Closed-walk bounds for the Kitaev model on a planar tiling (4.7²; 7³), K = (3, 2, 3)

Spins 1/2, with their three Pauli matrices Γ, sit on an infinite planar tiling with the polygons (4.7²; 7³) around its vertices. Its 2D cell has twelve sites (A1 to A8, B1 to B4), and B2(0,−1) is B2 shifted by (0,−1) cells. Each cell's 18 bonds form three symmetry classes:
class 1, K₁ = 3: A1–B1, A2–B3, A3–B4, A4–B2(0,−1), A5–B2, A6–B4, A7–B1(1,0), A8–B3(1,1) (making three-site paths)
class 2, K₂ = 2: A1–A2, A1–A3, A2–A4, A3–A4, A5–A6, A5–A8, A6–A7, A7–A8 (making squares)
class 3, K₃ = 3: B1–B2, B3–B4(−1,0) (making dimers)
A site uses a different Γ for each of its bonds in H = Σ K ΓᵢΓⱼ. Bound the ground-state energy per site, e, without assuming a flux sector.

Bounds are rounded outwards (lower ones down, upper ones up), and any percentage after “over” down. Gaps come from the printed bounds.

Kitaev's mapping turns H into free Majorana fermions with conserved bond signs uᵢⱼ = −uⱼᵢ = ±1. For the best signs, e = −⟨|ε|⟩/2, averaged over the eigenvalues ε of Mᵢⱼ = iKuᵢⱼ. Row sums show |ε| ≤ 9. The moments μₙ = ⟨εⁿ⟩ count closed walks, and odd loops cancel against their reverses. Let w₁ be the mean product of iu around these loops, from −1 (π flux) to 1:
w₁: A1–A2–A4–A3, two squares a cell
With ΣK² = 17 at A1 and 27 at B1,
  μ₂ = 61/3
  μ₄ = 715 + (64/3)w₁
  μ₆ = 87529/3 + 1664w₁
  μ₈ = 1271691 + (325888/3)w₁

Cauchy–Schwarz gives e ≥ −√μ₂/2 ≥ −2.2547. An even polynomial that touches t = |ε| from above at 5/2 and 13/2 uses more:
  1643525 + 386364t² − 7248t⁴ + 64t⁶ − 1516320t = (2t − 5)²(2t − 13)²(389 + 72t + 4t²) ≥ 0.
Averaging gives 1516320⟨|ε|⟩ ≤ 18553675/3 − 48128w₁, which is at most 18698059/3, at w₁ = −1. So e ≥ −18698059/9097920 > −2.0553.

For a trial sector, take u = 1 along each bond as listed, but −1 on A7–B1(1,0) and A2–A4, repeated in every cell. Then w₁ = −1, and this sector has μ₄ = 2081/3 and μ₆ = 82537/3. Hölder's inequality gives e ≤ −√(μ₂³/μ₄)/2 ≤ −1.7406, and polynomials under |ε| of degree 8, 12, 16, 20 and 60 give −1.9098, −1.9491, −1.9799, −1.9916 and −2.0067. An uncertified band sum is −2.0068.

Any even polynomial above |ε| on [0, 9] bounds e from below once every loop is given its worst flux. A linear program picks one of each degree, and Sturm's theorem checks it. The last two columns describe the uncertified optimum, and like the gap they use the loop relations.
degree | loop types | e ≥ | with loop relations | relative gap to −2.0067 | touches at t | w₁
2 | 0 | −2.2547 | −2.2547 | 12% | 4.5 | –
4 | 1 | −2.1603 | −2.1603 | 7.7% | 4.0, 9.0 | −1
6 | 1 | −2.0546 | −2.0546 | 2.4% | 2.6, 6.4 | −1
8 | 1 | −2.0449 | −2.0449 | 1.9% | 2.4, 6.2, 9.0 | −1
10 | 1 | −2.0208 | −2.0208 | 0.70% | 1.8, 4.7, 6.7 | −1
12 | 5 | −2.0197 | −2.0173 | 0.53% | 1.7, 4.5, 6.7, 9.0 | −1
14 | 12 | −2.0148 | −2.0114 | 0.23% | 1.5, 4.0, 6.1, 6.9 | −1
16 | 19 | −2.0148 | −2.0107 | 0.20% | 1.5, 3.9, 5.9, 6.8, 9.0 | −1
18 | 40 | −2.0142 | −2.0088 | 0.10% | 1.4, 3.4, 4.7, 6.4, 7.0 | −1
20 | 103 | −2.0142 | −2.0085 | 0.090% | 1.4, 3.3, 4.5, 6.3, 7.0, 9.0 | −1
The 3782 loop relations at degree 20 are among the linear inequalities that follow when two loops' signs fix that of a third.

The best lower bound is the table's entry for degree 20 with loop relations, from a separate polynomial that isn't printed. So −2.0085 ≤ e ≤ −2.0067. At degree 20 with the loop relations, w₁ ≥ −0.91 would force e ≥ −2.0065, so over 95% of those squares have π flux.